What an optimal T2′ certificate looks like

Example 1: 1,2-dioxetane with its C2–H7 and C2–H8 bonds stretched to 1.65 Å, in 6-31G

1,2-dioxetane (C₂H₄O₂, SMILES C1COO1, with its heavy atoms numbered from the left), with its C2–H7 and C2–H8 bonds stretched from 1.09 to 1.65 Å. Its nuclei are fixed at these points, in Å:
C1 −0.752 0.682 0
C2 −0.554 −0.823 0
O3 0.863 −0.592 0
O4 0.676 0.826 0
H5 −1.2 1.114 0.897
H6 −1.2 1.114 −0.897
H7 −1.037 −1.63 1.356
H8 −1.037 −1.63 −1.356
We keep 24 electrons in 40 localized RHF/6-31G orbitals, and freeze 8 core electrons. Filled in Hartree–Fock: 1 = σ(C1–C2), 2 = σ(C1–O4), 3 = σ(C1–H5), 4 = σ(C1–H6), 5 = σ(C2–O3), 6 = σ(C2–H7), 7 = σ(C2–H8), 8 = sp(O3), 9 = pz(O3), 10 = σ(O3–O4), 11 = sp(O4), 12 = pz(O4). Empty: 13 = σ*(C1–C2), 14 = σ*(C1–O4), 15 = σ*(C1–H5), 16 = σ*(C1–H6), 17 = σ*(C2–O3), 18 = σ*(C2–H7), 19 = σ*(C2–H8), 20 = σ*(O3–O4). Outer (empty, and beyond the valence shells): 21–24 = s, px, py, pz on C1; 25–28 = s, px, py, pz on C2; 29–32 = s, px, py, pz on O3; 33–36 = s, px, py, pz on O4; 37 = s on H5; 38 = s on H6; 39 = s on H7; 40 = s on H8.

H is the Hamiltonian in these orbitals, defined by its integrals rounded to doubles, and E₀ is its lowest singlet energy, in this finite basis and not the continuum. Energies are in millihartree, measured from the Hartree–Fock energy, rounded to −227.34058 hartree. Hartree–Fock means the solution that our iterations reach, which need not be the lowest. Bounds are proved, rounding errors included, and other numbers are only computed. The bounds are rounded outwards, and the windows between them come from the printed numbers. A solve can stop short of its optimum, usually by under 0.1 millihartree, so two solves of the same program can differ slightly.

A lower bound L comes from a semidefinite program that writes H − L as a sum of squares, plus terms that vanish at this electron number and spin. The P, Q and G conditions supply the squares O†O in which O is a sum of terms a_p a_q (P), of terms a†_p a†_q (Q), or of terms a†_p a_q and a constant (G). The T2′ condition supplies (C + u)†(C + u) + (C + v)(C + v)†, whose three-body parts cancel. Here C is a sum of cubic terms a†_p a_q a_r, and u and v are sums of single annihilators. We use the doublet part of T2′, in which C has spin ½ and is a sum of terms E_pq a_r, where E_pq = a†_p↑ a_q↑ + a†_p↓ a_q↓. The dual program minimizes the energy over one- and two-electron density matrices that give the vanishing terms a zero mean and no allowed square a negative one. No real state need have these relaxed density matrices. A square's mean is a quadratic form in its coefficients, so each condition says that this form's matrix has no negative eigenvalue. To write it, we normal-order the terms with respect to Hartree–Fock, and count distinct products of spin-orbital operators as orthonormal.

An upper bound comes from a trial state, for which we try two or more choices of orbitals and starting point, suggested by a rough solve with T2′, and keep the most promising. Apart from the bound, we compute the state's second-order perturbation correction, from a random sample of its terms if there are too many to sum. After the rough solve, each solve starts near the trial state's density matrices or from an earlier solution, so a relaxed value that hardly affects the lower bound can stay too close to the trial state's.

A selected-CI trial state of about 1 million determinants in localized orbitals gives E₀ ≤ −487.9, and second-order perturbation theory would lower its energy by 21.6. P, Q and G give E₀ ≥ −673.0, so the window between the bounds is 185.1 wide. Adding T2′ gives E₀ ≥ −514.5, a window of 26.6.

Where the energy is. The pair energy of two occupied orbitals is the mean of the terms of H that move an electron from each into the empty orbitals.
pair (a selection) | in the trial state | relaxed, with P, Q and G | relaxed, with T2′ too
1,1: σ(C1–C2), σ(C1–C2) | −15.2 | −23.9 | −16.1
2,2: σ(C1–O4), σ(C1–O4) | −18.5 | −24.9 | −19.2
3,3: σ(C1–H5), σ(C1–H5) | −18.2 | −25.5 | −19.1
5,5: σ(C2–O3), σ(C2–O3) | −18.4 | −25.1 | −19.1
5,9: σ(C2–O3), pz(O3) | −15.6 | −20.7 | −17.0
7,7: σ(C2–H8), σ(C2–H8) | −33.0 | −39.7 | −34.1
9,10: pz(O3), σ(O3–O4) | −13.7 | −18.0 | −14.9
10,10: σ(O3–O4), σ(O3–O4) | −32.6 | −36.6 | −33.1

Where the slack is. The certificate isn't unique, since a conserved quantity such as N̂ times an annihilator can be moved between C and u and v. We move all of those out of C, which makes its coefficients traceless. A block's weight is the sum of its squared coefficients, its rank counts its orthogonal squares that weigh over 1 millihartree, and its slack is the mean of its squares in the trial state. The slacks add up to the window, apart from rounding. A spin multiplet of squares counts once in the rank, and in full in the weight. With T2′, the ranks can depend on how many squares our solver starts with, and need not be what the optimum requires. With P, Q and G alone:
block | rank | weight | slack
singlet P | 381 | 20000 | 14.80
triplet P | 272 | 41000 | 12.85
singlet Q | 45 | 3400 | 13.52
triplet Q | 13 | 1600 | 5.10
singlet G | 348 | 50000 | 109.30
triplet G | 202 | 22000 | 29.45
With T2′:
block | rank | weight | slack
singlet P | 127 | 8400 | 0.37
triplet P | 92 | 5400 | 0.02
singlet Q | 8 | 810 | 0.24
triplet Q | 0 | under 1 | 0.00
singlet G | 24 | 4200 | 3.81
triplet G | 17 | 290 | 0.01
T2′ | 43 | 63000 | 22.09

Dressed annihilators. The Hartree–Fock state is annihilated by a_s if s is empty and by a†_s if s is filled. So call a_s the leading term of s, in u if s is empty and in v if it is filled. Let Z be the Gram matrix of the T2′ squares' coefficients, shared equally between the two spins, and let W be its block on the leading terms. Column s of Z W⁻¹ defines a square τ_s with the coefficient 1 on the leading term of s and 0 on the other leading terms. With no repulsion, W could be f − μ on the empty orbitals and μ − f on the filled ones, for the Fock matrix f and a Fermi level μ. The table compares them, for the valence orbitals and one outer orbital of each type. It then gives, in thousandths, the trial state's mean of the leading term's square alone (n_s or 1 − n_s, for one spin), its mean of τ_s, and the mean of τ_s at the relaxed density matrices of P, Q and G, where a negative value is a violation. We start the solver with each W_ss near |f_ss − μ|. We stop it once the bound has settled, so a W_ss that hardly affects the bound can still be well off its optimal value.
orbital (a selection) | f_ss | W_ss | leading term alone | τ_s | τ_s, relaxed
1 σ(C1–C2) | −827 | 457 | 16.1 | 1.47 | −17.7
2 σ(C1–O4) | −989 | 603 | 17.3 | 1.12 | −10.6
3 σ(C1–H5) | −734 | 407 | 13.1 | 1.02 | −8.9
4 σ(C1–H6) | −734 | 406 | 13.1 | 1.02 | −8.9
5 σ(C2–O3) | −1007 | 609 | 17.9 | 1.18 | −12.0
6 σ(C2–H7) | −540 | 238 | 44.6 | 1.90 | −14.8
7 σ(C2–H8) | −540 | 238 | 44.6 | 1.91 | −14.8
8 sp(O3) | −911 | 491 | 10.0 | 1.02 | −7.5
9 pz(O3) | −563 | 171 | 13.2 | 2.47 | 3.6
10 σ(O3–O4) | −847 | 493 | 33.1 | 1.45 | −14.2
11 sp(O4) | −914 | 501 | 9.9 | 1.07 | −7.7
12 pz(O4) | −559 | 155 | 9.8 | 1.47 | 8.7
13 σ*(C1–C2) | 526 | 406 | 13.6 | 1.14 | −9.5
14 σ*(C1–O4) | 440 | 307 | 17.2 | 1.27 | −8.3
15 σ*(C1–H5) | 582 | 484 | 10.6 | 0.67 | −4.4
16 σ*(C1–H6) | 582 | 484 | 10.6 | 0.67 | −4.4
17 σ*(C2–O3) | 436 | 301 | 18.2 | 1.46 | −10.9
18 σ*(C2–H7) | 207 | 149 | 45.1 | 2.87 | −15.5
19 σ*(C2–H8) | 207 | 149 | 45.1 | 2.85 | −15.5
20 σ*(O3–O4) | 307 | 146 | 35.1 | 2.28 | −7.1
21 outer s(C1) | 1337 | 1225 | 0.7 | 0.14 | −0.3
22 outer px(C1) | 674 | 603 | 1.4 | 0.27 | −0.7
29 outer s(O3) | 1880 | 1683 | 3.2 | 0.21 | −1.2
30 outer px(O3) | 1359 | 1189 | 3.6 | 0.26 | −1.1
37 outer s(H5) | 843 | 763 | 1.0 | 0.15 | 0.1

Off the diagonal:
orbitals (a selection) | f_st | W_st
2,11 (occupied) | −299 | 261
10,11 (occupied) | −203 | 172
8,10 (occupied) | −201 | 171
5,10 (occupied) | −173 | 140
15,37 (empty) | 396 | 332
29,30 (empty) | −252 | −247
33,34 (empty) | −235 | −230
18,39 (empty) | 212 | 155

Double excitations. If the state has the amplitude t on the excitation i↑ j↓ → a↑ b↓, then to first order τ_a needs the term −t E_bj a_i and τ_i the term t E_jb a_a, in order to vanish on it. First-order perturbation theory with the diagonal of f gives t = −(ai|bj)/Δ, where Δ = f_aa + f_bb − f_ii − f_jj. The trial state's counterpart is ⟨a†_a↑ a†_b↓ a_j↓ a_i↑⟩.
i,j → a,b (a selection) | (ai|bj) | Δ | first-order t | trial state | coefficient in τ_a | in τ_i
1,1 → 13,13: σ(C1–C2), σ(C1–C2) → σ*(C1–C2), σ*(C1–C2) | 154 | 2706 | −0.057 | −0.074 | 0.074 | −0.066
2,2 → 14,14: σ(C1–O4), σ(C1–O4) → σ*(C1–O4), σ*(C1–O4) | 177 | 2858 | −0.062 | −0.079 | 0.078 | −0.078
2,10 → 14,20: σ(C1–O4), σ(O3–O4) → σ*(C1–O4), σ*(O3–O4) | 75 | 2583 | −0.029 | −0.028 | 0.030 | −0.031
2,12 → 14,36: σ(C1–O4), pz(O4) → σ*(C1–O4), outer pz(O4) | 91 | 3254 | −0.028 | −0.027 | 0.028 | −0.028
4,4 → 16,16: σ(C1–H6), σ(C1–H6) → σ*(C1–H6), σ*(C1–H6) | 159 | 2632 | −0.060 | −0.081 | 0.076 | −0.066
5,5 → 17,17: σ(C2–O3), σ(C2–O3) → σ*(C2–O3), σ*(C2–O3) | 175 | 2886 | −0.061 | −0.077 | 0.075 | −0.078
5,10 → 17,20: σ(C2–O3), σ(O3–O4) → σ*(C2–O3), σ*(O3–O4) | −74 | 2597 | 0.028 | 0.028 | −0.028 | 0.031
7,7 → 19,19: σ(C2–H8), σ(C2–H8) → σ*(C2–H8), σ*(C2–H8) | 162 | 1494 | −0.108 | −0.179 | 0.149 | −0.173
8,8 → 20,20: sp(O3), sp(O3) → σ*(O3–O4), σ*(O3–O4) | 62 | 2436 | −0.025 | −0.030 | 0.033 | −0.047
9,9 → 32,32: pz(O3), pz(O3) → outer pz(O3), outer pz(O3) | 144 | 3626 | −0.040 | −0.043 | 0.044 | −0.014
10,10 → 20,20: σ(O3–O4), σ(O3–O4) → σ*(O3–O4), σ*(O3–O4) | 226 | 2308 | −0.098 | −0.130 | 0.135 | −0.129
10,12 → 20,36: σ(O3–O4), pz(O4) → σ*(O3–O4), outer pz(O4) | 87 | 2979 | −0.029 | −0.026 | 0.029 | −0.029
11,11 → 20,20: sp(O4), sp(O4) → σ*(O3–O4), σ*(O3–O4) | 63 | 2442 | −0.026 | −0.030 | 0.031 | −0.048
12,12 → 36,36: pz(O4), pz(O4) → outer pz(O4), outer pz(O4) | 149 | 3650 | −0.041 | −0.045 | 0.045 | −0.023

Other terms. These are the largest coefficients of E_pq a_r in some of the τ_s. Before each we give the integral (sr|pq), to which its product with a†_s contributes.

τ_1, led by σ(C1–C2):
p,q,r | (sr|pq) | coefficient
13,13,1: σ*(C1–C2), σ*(C1–C2), σ(C1–C2) | 631 | −0.12
1,1,1: σ(C1–C2), σ(C1–C2), σ(C1–C2) | 702 | −0.10
15,15,13: σ*(C1–H5), σ*(C1–H5), σ*(C1–C2) | 100 | −0.08
16,16,13: σ*(C1–H6), σ*(C1–H6), σ*(C1–C2) | 100 | −0.08
23,23,13: outer py(C1), outer py(C1), σ*(C1–C2) | 75 | −0.08
21,13,13: outer s(C1), σ*(C1–C2), σ*(C1–C2) | −36 | 0.08
27,27,13: outer py(C2), outer py(C2), σ*(C1–C2) | −75 | 0.07
14,14,13: σ*(C1–O4), σ*(C1–O4), σ*(C1–C2) | 101 | −0.07

τ_19, led by σ*(C2–H8):
p,q,r | (sr|pq) | coefficient
7,7,19: σ(C2–H8), σ(C2–H8), σ*(C2–H8) | 525 | 0.28
40,40,7: outer s(H8), outer s(H8), σ(C2–H8) | −143 | −0.28
40,7,40: outer s(H8), σ(C2–H8), outer s(H8) | −73 | −0.28
40,40,19: outer s(H8), outer s(H8), σ*(C2–H8) | 468 | 0.21
19,19,19: σ*(C2–H8), σ*(C2–H8), σ*(C2–H8) | 547 | 0.19
40,19,19: outer s(H8), σ*(C2–H8), σ*(C2–H8) | 98 | 0.17
19,7,7: σ*(C2–H8), σ(C2–H8), σ(C2–H8) | 162 | 0.15
7,19,7: σ(C2–H8), σ*(C2–H8), σ(C2–H8) | 162 | 0.14

τ_20, led by σ*(O3–O4):
p,q,r | (sr|pq) | coefficient
11,11,10: sp(O4), sp(O4), σ(O3–O4) | −200 | −0.18
8,8,10: sp(O3), sp(O3), σ(O3–O4) | 201 | 0.18
12,12,10: pz(O4), pz(O4), σ(O3–O4) | −187 | −0.17
20,20,20: σ*(O3–O4), σ*(O3–O4), σ*(O3–O4) | 707 | 0.17
10,10,20: σ(O3–O4), σ(O3–O4), σ*(O3–O4) | 685 | 0.16
9,9,10: pz(O3), pz(O3), σ(O3–O4) | 185 | 0.16
11,11,20: sp(O4), sp(O4), σ*(O3–O4) | 575 | 0.15
12,12,20: pz(O4), pz(O4), σ*(O3–O4) | 579 | 0.14

How the squares rebuild H. The term a†_s↑ a†_p↓ a_q↓ a_r↑ has the coefficient (sr|pq) in H. The T2′ squares supply it through products of a cubic term with a single operator from u or v, which can carry any of the four indices, and through products of two cubic terms. Up to rounding, the parts in each row add up to the integral.
integral (a selection) | value | single s | single r | single p | single q | two cubic terms | P | Q and G
(2,14|2,14) | 177 | 40 | 27 | 40 | 27 | 5 | 2 | 36
(8,9|8,9) | 116 | 17 | 6 | 17 | 6 | 0 | 0 | 70
(8,9|29,32) | 86 | 30 | 14 | 9 | 22 | 11 | 0 | 0
(10,20|10,20) | 226 | 56 | 21 | 56 | 21 | 21 | 1 | 51
(10,20|31,20) | −86 | −26 | 2 | −32 | 9 | −11 | 1 | −28
(11,12|11,12) | 120 | 19 | 9 | 19 | 9 | 1 | 0 | 63
(11,12|33,36) | 88 | 30 | 16 | 11 | 17 | 13 | 0 | 0
(19,40|19,40) | 95 | 0 | 14 | 0 | 14 | −3 | 70 | 0
(33,36|33,36) | 91 | 17 | 10 | 17 | 10 | 22 | 14 | 0

Example 2: propargyl alcohol with its C2–C3 bond stretched to 2.50 Å, in 6-31G

The definitions and methods carry over from above, with every symbol now referring to this example.

Propargyl alcohol (C₃H₄O, SMILES C#CCO, with its heavy atoms numbered from the left), with its C2–C3 bond stretched from 1.45 to 2.50 Å. Its nuclei are fixed at these points, in Å:
C1 −0.028 −0.393 −2.461
C2 −0.02 0.023 −1.339
C3 0.047 0.716 1.062
O −0.087 −0.37 1.955
H5 −0.048 −0.718 −3.459
H6 0.987 1.261 1.248
H7 −0.794 1.385 1.276
H8 0.556 −1.048 1.721
We keep 22 electrons in 40 localized RHF/6-31G orbitals, and freeze 8 core electrons. Filled in Hartree–Fock: 1 = σ(C1–C2), 2 = π(C1–C2), 3 = π′(C1–C2), 4 = σ(C1–H5), 5 = σ(C2–C3), 6 = σ(C3–O), 7 = σ(C3–H6), 8 = σ(C3–H7), 9 = sp(O), 10 = p(O), 11 = σ(O–H8). Empty: 12 = σ*(C1–C2), 13 = π*(C1–C2), 14 = π*′(C1–C2), 15 = σ*(C1–H5), 16 = σ*(C2–C3), 17 = σ*(C3–O), 18 = σ*(C3–H6), 19 = σ*(C3–H7), 20 = σ*(O–H8). Outer (empty, and beyond the valence shells): 21–24 = s, px, py, pz on C1; 25–28 = s, px, py, pz on C2; 29–32 = s, px, py, pz on C3; 33–36 = s, px, py, pz on O; 37 = s on H5; 38 = s on H6; 39 = s on H7; 40 = s on H8.

Energies are in millihartree, measured from the Hartree–Fock energy, rounded to −190.46087 hartree.

A selected-CI trial state of about 1 million determinants in localized orbitals gives E₀ ≤ −452.6, and second-order perturbation theory would lower its energy by 18.0. P, Q and G give E₀ ≥ −596.5, so the window between the bounds is 143.9 wide. Adding T2′ gives E₀ ≥ −475.3, a window of 22.7.

Where the energy is.
pair (a selection) | in the trial state | relaxed, with P, Q and G | relaxed, with T2′ too
1,3: σ(C1–C2), π′(C1–C2) | −16.1 | −21.9 | −17.3
2,3: π(C1–C2), π′(C1–C2) | −30.0 | −37.1 | −31.6
3,3: π′(C1–C2), π′(C1–C2) | −21.1 | −24.1 | −21.9
4,4: σ(C1–H5), σ(C1–H5) | −17.3 | −23.7 | −18.1
5,5: σ(C2–C3), σ(C2–C3) | −36.4 | −43.1 | −37.2
6,6: σ(C3–O), σ(C3–O) | −18.4 | −23.5 | −18.9
7,7: σ(C3–H6), σ(C3–H6) | −18.7 | −25.5 | −19.5
8,8: σ(C3–H7), σ(C3–H7) | −18.6 | −25.2 | −19.4
11,11: σ(O–H8), σ(O–H8) | −19.1 | −24.6 | −19.9

Where the slack is. With P, Q and G alone:
block | rank | weight | slack
singlet P | 396 | 24000 | 15.04
triplet P | 305 | 43000 | 13.16
singlet Q | 30 | 2600 | 9.40
triplet Q | 7 | 600 | 1.76
singlet G | 291 | 47000 | 80.26
triplet G | 177 | 21000 | 24.19
With T2′:
block | rank | weight | slack
singlet P | 133 | 8500 | 0.33
triplet P | 97 | 5500 | 0.02
singlet Q | 6 | 680 | 0.31
triplet Q | 0 | under 1 | 0.00
singlet G | 33 | 4000 | 3.08
triplet G | 13 | 270 | 0.00
T2′ | 44 | 62000 | 18.87

Dressed annihilators.
orbital (a selection) | f_ss | W_ss | leading term alone | τ_s | τ_s, relaxed
1 σ(C1–C2) | −946 | 527 | 11.4 | 1.04 | −11.5
2 π(C1–C2) | −363 | 63 | 40.6 | 2.18 | 8.7
3 π′(C1–C2) | −363 | 62 | 40.6 | 2.19 | 9.0
4 σ(C1–H5) | −703 | 360 | 12.9 | 0.85 | −9.4
5 σ(C2–C3) | −456 | 124 | 90.5 | 5.68 | −41.9
6 σ(C3–O) | −985 | 546 | 17.1 | 1.07 | −9.7
7 σ(C3–H6) | −784 | 387 | 14.1 | 0.94 | −8.9
8 σ(C3–H7) | −772 | 380 | 13.9 | 0.90 | −8.7
9 sp(O) | −831 | 385 | 9.5 | 1.17 | −7.5
10 p(O) | −575 | 153 | 12.9 | 2.14 | −6.4
11 σ(O–H8) | −1025 | 606 | 12.8 | 0.69 | −5.5
12 σ*(C1–C2) | 1267 | 1095 | 8.0 | 0.45 | −4.4
13 π*(C1–C2) | 356 | 270 | 36.4 | 1.24 | −17.9
14 π*′(C1–C2) | 356 | 271 | 36.4 | 1.21 | −17.9
15 σ*(C1–H5) | 731 | 611 | 9.8 | 0.50 | −3.4
16 σ*(C2–C3) | 109 | 72 | 88.0 | 8.34 | −27.4
17 σ*(C3–O) | 433 | 343 | 19.7 | 1.42 | −9.8
18 σ*(C3–H6) | 520 | 467 | 12.4 | 0.80 | −4.8
19 σ*(C3–H7) | 535 | 479 | 11.3 | 0.63 | −4.1
20 σ*(O–H8) | 499 | 414 | 11.5 | 0.58 | −2.3
21 outer s(C1) | 1097 | 972 | 1.5 | 0.20 | −0.7
22 outer px(C1) | 827 | 713 | 2.6 | 0.27 | −0.8
33 outer s(O) | 1760 | 1620 | 2.6 | 0.19 | −0.6
34 outer px(O) | 1239 | 1124 | 5.5 | 0.31 | −1.1
37 outer s(H5) | 783 | 688 | 1.2 | 0.14 | 0.0

Off the diagonal:
orbitals (a selection) | f_st | W_st
9,11 (occupied) | −248 | 222
6,9 (occupied) | −234 | 203
6,11 (occupied) | −216 | 186
7,8 (occupied) | −129 | 115
15,37 (empty) | 401 | 334
19,39 (empty) | 385 | 325
18,38 (empty) | 378 | 319
12,15 (empty) | −290 | −253

Double excitations.
i,j → a,b (a selection) | (ai|bj) | Δ | first-order t | trial state | coefficient in τ_a | in τ_i
1,1 → 12,12: σ(C1–C2), σ(C1–C2) → σ*(C1–C2), σ*(C1–C2) | 133 | 4426 | −0.030 | −0.035 | 0.030 | −0.034
1,3 → 12,14: σ(C1–C2), π′(C1–C2) → σ*(C1–C2), π*′(C1–C2) | 103 | 2932 | −0.035 | −0.036 | 0.031 | −0.037
1,5 → 16,16: σ(C1–C2), σ(C2–C3) → σ*(C2–C3), σ*(C2–C3) | −12 | 1620 | 0.007 | 0.026 | −0.035 | 0.039
2,3 → 13,14: π(C1–C2), π′(C1–C2) → π*(C1–C2), π*′(C1–C2) | 111 | 1438 | −0.077 | −0.077 | 0.082 | −0.080
2,5 → 13,16: π(C1–C2), σ(C2–C3) → π*(C1–C2), σ*(C2–C3) | −42 | 1284 | 0.033 | 0.037 | −0.034 | 0.036
3,2 → 13,14: π′(C1–C2), π(C1–C2) → π*(C1–C2), π*′(C1–C2) | 14 | 1438 | −0.010 | −0.036 | 0.028 | −0.028
3,3 → 14,14: π′(C1–C2), π′(C1–C2) → π*′(C1–C2), π*′(C1–C2) | 139 | 1438 | −0.097 | −0.128 | 0.119 | −0.121
3,5 → 14,16: π′(C1–C2), σ(C2–C3) → π*′(C1–C2), σ*(C2–C3) | −42 | 1284 | 0.033 | 0.038 | −0.035 | 0.037
4,4 → 15,15: σ(C1–H5), σ(C1–H5) → σ*(C1–H5), σ*(C1–H5) | 160 | 2868 | −0.056 | −0.075 | 0.066 | −0.054
4,4 → 37,37: σ(C1–H5), σ(C1–H5) → outer s(H5), outer s(H5) | 68 | 2972 | −0.023 | −0.024 | 0.025 | −0.019
5,3 → 14,16: σ(C2–C3), π′(C1–C2) → π*′(C1–C2), σ*(C2–C3) | −15 | 1284 | 0.012 | 0.042 | −0.033 | 0.044
5,5 → 16,16: σ(C2–C3), σ(C2–C3) → σ*(C2–C3), σ*(C2–C3) | 132 | 1130 | −0.117 | −0.211 | 0.167 | −0.216
5,5 → 16,17: σ(C2–C3), σ(C2–C3) → σ*(C2–C3), σ*(C3–O) | −24 | 1454 | 0.017 | 0.041 | −0.039 | 0.046
5,5 → 16,18: σ(C2–C3), σ(C2–C3) → σ*(C2–C3), σ*(C3–H6) | −13 | 1541 | 0.008 | 0.025 | −0.023 | 0.029
5,7 → 16,18: σ(C2–C3), σ(C3–H6) → σ*(C2–C3), σ*(C3–H6) | −38 | 1869 | 0.020 | 0.021 | −0.032 | 0.030
5,8 → 16,19: σ(C2–C3), σ(C3–H7) → σ*(C2–C3), σ*(C3–H7) | −38 | 1872 | 0.020 | 0.022 | −0.033 | 0.030
6,6 → 17,17: σ(C3–O), σ(C3–O) → σ*(C3–O), σ*(C3–O) | 184 | 2836 | −0.065 | −0.079 | 0.078 | −0.084
6,11 → 17,20: σ(C3–O), σ(O–H8) → σ*(C3–O), σ*(O–H8) | −72 | 2942 | 0.024 | 0.022 | −0.022 | 0.025
7,7 → 18,18: σ(C3–H6), σ(C3–H6) → σ*(C3–H6), σ*(C3–H6) | 159 | 2608 | −0.061 | −0.082 | 0.075 | −0.070
7,7 → 38,38: σ(C3–H6), σ(C3–H6) → outer s(H6), outer s(H6) | 69 | 3218 | −0.021 | −0.023 | 0.022 | −0.017
8,8 → 39,39: σ(C3–H7), σ(C3–H7) → outer s(H7), outer s(H7) | 68 | 3220 | −0.021 | −0.023 | 0.023 | −0.017
10,6 → 16,17: p(O), σ(C3–O) → σ*(C2–C3), σ*(C3–O) | 55 | 2102 | −0.026 | −0.027 | 0.029 | −0.037
10,10 → 34,34: p(O), p(O) → outer px(O), outer px(O) | 84 | 3628 | −0.023 | −0.025 | 0.026 | −0.012
11,11 → 20,20: σ(O–H8), σ(O–H8) → σ*(O–H8), σ*(O–H8) | 181 | 3048 | −0.059 | −0.075 | 0.068 | −0.071

Other terms.

τ_5, led by σ(C2–C3):
p,q,r | (sr|pq) | coefficient
25,25,16: outer s(C2), outer s(C2), σ*(C2–C3) | 105 | −0.44
12,12,16: σ*(C1–C2), σ*(C1–C2), σ*(C2–C3) | 122 | −0.40
1,1,16: σ(C1–C2), σ(C1–C2), σ*(C2–C3) | 110 | −0.40
14,14,16: π*′(C1–C2), π*′(C1–C2), σ*(C2–C3) | 112 | −0.39
13,13,16: π*(C1–C2), π*(C1–C2), σ*(C2–C3) | 112 | −0.39
3,3,16: π′(C1–C2), π′(C1–C2), σ*(C2–C3) | 94 | −0.39
2,2,16: π(C1–C2), π(C1–C2), σ*(C2–C3) | 94 | −0.38
26,26,16: outer px(C2), outer px(C2), σ*(C2–C3) | 96 | −0.37

τ_16, led by σ*(C2–C3):
p,q,r | (sr|pq) | coefficient
14,14,5: π*′(C1–C2), π*′(C1–C2), σ(C2–C3) | 112 | 0.49
13,13,5: π*(C1–C2), π*(C1–C2), σ(C2–C3) | 112 | 0.48
3,3,5: π′(C1–C2), π′(C1–C2), σ(C2–C3) | 94 | 0.48
2,2,5: π(C1–C2), π(C1–C2), σ(C2–C3) | 94 | 0.48
12,12,5: σ*(C1–C2), σ*(C1–C2), σ(C2–C3) | 122 | 0.47
26,26,5: outer px(C2), outer px(C2), σ(C2–C3) | 96 | 0.43
17,17,5: σ*(C3–O), σ*(C3–O), σ(C2–C3) | −109 | −0.43
1,1,5: σ(C1–C2), σ(C1–C2), σ(C2–C3) | 110 | 0.42

τ_17, led by σ*(C3–O):
p,q,r | (sr|pq) | coefficient
9,9,6: sp(O), sp(O), σ(C3–O) | −177 | −0.12
10,10,6: p(O), p(O), σ(C3–O) | −168 | −0.12
11,11,6: σ(O–H8), σ(O–H8), σ(C3–O) | −153 | −0.11
9,9,9: sp(O), sp(O), sp(O) | 24 | 0.10
14,14,5: π*′(C1–C2), π*′(C1–C2), σ(C2–C3) | −21 | −0.10
6,6,5: σ(C3–O), σ(C3–O), σ(C2–C3) | 42 | 0.10
17,17,5: σ*(C3–O), σ*(C3–O), σ(C2–C3) | 38 | 0.10
13,13,5: π*(C1–C2), π*(C1–C2), σ(C2–C3) | −21 | −0.10

How the squares rebuild H.
integral (a selection) | value | single s | single r | single p | single q | two cubic terms | P | Q and G
(1,3|1,3) | 77 | 22 | 3 | 22 | 3 | 6 | 0 | 21
(1,3|12,14) | 56 | 14 | 6 | 10 | 19 | 7 | 0 | 0
(6,17|6,17) | 184 | 41 | 30 | 41 | 30 | 9 | 2 | 32
(8,39|19,39) | −71 | −11 | −24 | 0 | −25 | 3 | −14 | −1
(9,10|9,10) | 95 | 9 | 2 | 9 | 2 | 3 | 0 | 70
(9,10|33,34) | 53 | 16 | 8 | 8 | 13 | 8 | 0 | 0
(11,20|11,20) | 181 | 38 | 35 | 38 | 35 | −2 | 10 | 28
(11,20|33,20) | −63 | −22 | −3 | −13 | −5 | −2 | −1 | −17
(19,39|19,39) | 87 | −4 | −11 | −4 | −11 | −10 | 126 | 0
(20,40|20,40) | 99 | −4 | 5 | −4 | 5 | −8 | 103 | 2